The saturation field of a spin-½ Heisenberg strip with four sites, one pentagon and one pendant spin per cell

Each cell n ∈ ℤ has spins aₙ, bₙ, cₙ and dₙ of length ½ (ħ = 1), and

H = H₀ − h Sᶻ_total, with H₀ = Σₙ [aₙ·bₙ + aₙ·dₙ + bₙ·cₙ + bₙ·aₙ₊₁ + dₙ·bₙ₊₁].

Bracket h_sat, the least h at which the polarized state is a ground state.

Upper bounds are rounded up.

The polarized state has ⟨H₀⟩ = 1.25 per cell. A magnon (one spin lowered by a step) of momentum k costs an eigenvalue of h + T, where the Hermitian matrix T has

T_aa = −1.5, T_bb = −2, T_cc = −0.5, T_dd = −1, T_ab = 0.5 (1 + e^(−ik)), T_ac = 0, T_ad = 0.5, T_bc = 0.5, T_bd = 0.5 e^(−ik), T_cd = 0.

With u = cos k, det(h + T) = h⁴ − 5h³ − 0.5uh² + 7.5h² + 0.5u²h + uh − 4h − 0.25u² − 0.375u + 0.625. This is h(h³ − 5h² + 7h − 2.5) at k = 0 and (h² − 3h + 1.5)(h² − 2h + 0.5) at k = π. Over all k, the largest root in h occurs at k ≈ 0.260π. Below it a magnon lowers the energy, so h_sat ≥ h₁ ≈ 2.86858.

For each spin let ν = ½ − Sᶻ and β = S⁺. Then, summing the quadratic form over sites, H = const + β†(h + T)β + V, with

V = Σₙ [ν(aₙ)ν(bₙ) + ν(aₙ)ν(dₙ) + ν(bₙ)ν(cₙ) + ν(bₙ)ν(aₙ₊₁) + ν(dₙ)ν(bₙ₊₁)].

Every part is nonnegative at h₁, so h_sat = h₁ exactly.

For comparison, H is the sum of the translates of

K = a₂·b₂ + a₂·d₂ + b₂·c₂ + b₂·a₃ + d₁·b₂ − h[(1/2) (aᶻ₂ + aᶻ₃ + dᶻ₁ + dᶻ₂) + bᶻ₂ + cᶻ₂],

whose polarized state lies below all its states with 1, 2, 3 and 4 magnons beyond h ≈ 3.208, 2.504, 1.858 and 1.307 respectively (no larger number needs more than the highest of these), so h_sat ≤ 3.208. Adding to K the best terms that cancel between translates gives 2.86859.

With coupling g on dₙ·bₙ₊₁, the cluster a₁…d₂ confirms each h₁ as h_sat to 0.00001:

g | h₁ | reached at
−1 | 2.5257 | k = 0
0.25 | 2.6571 | k = 0
0.5 | (4 + √2)/2 ≈ 2.7071 | k = 0
1.5 | 3.1584 | k ≈ 0.374π
2 | 3.5208 | k ≈ 0.418π
3 | 4.3578 | k ≈ 0.454π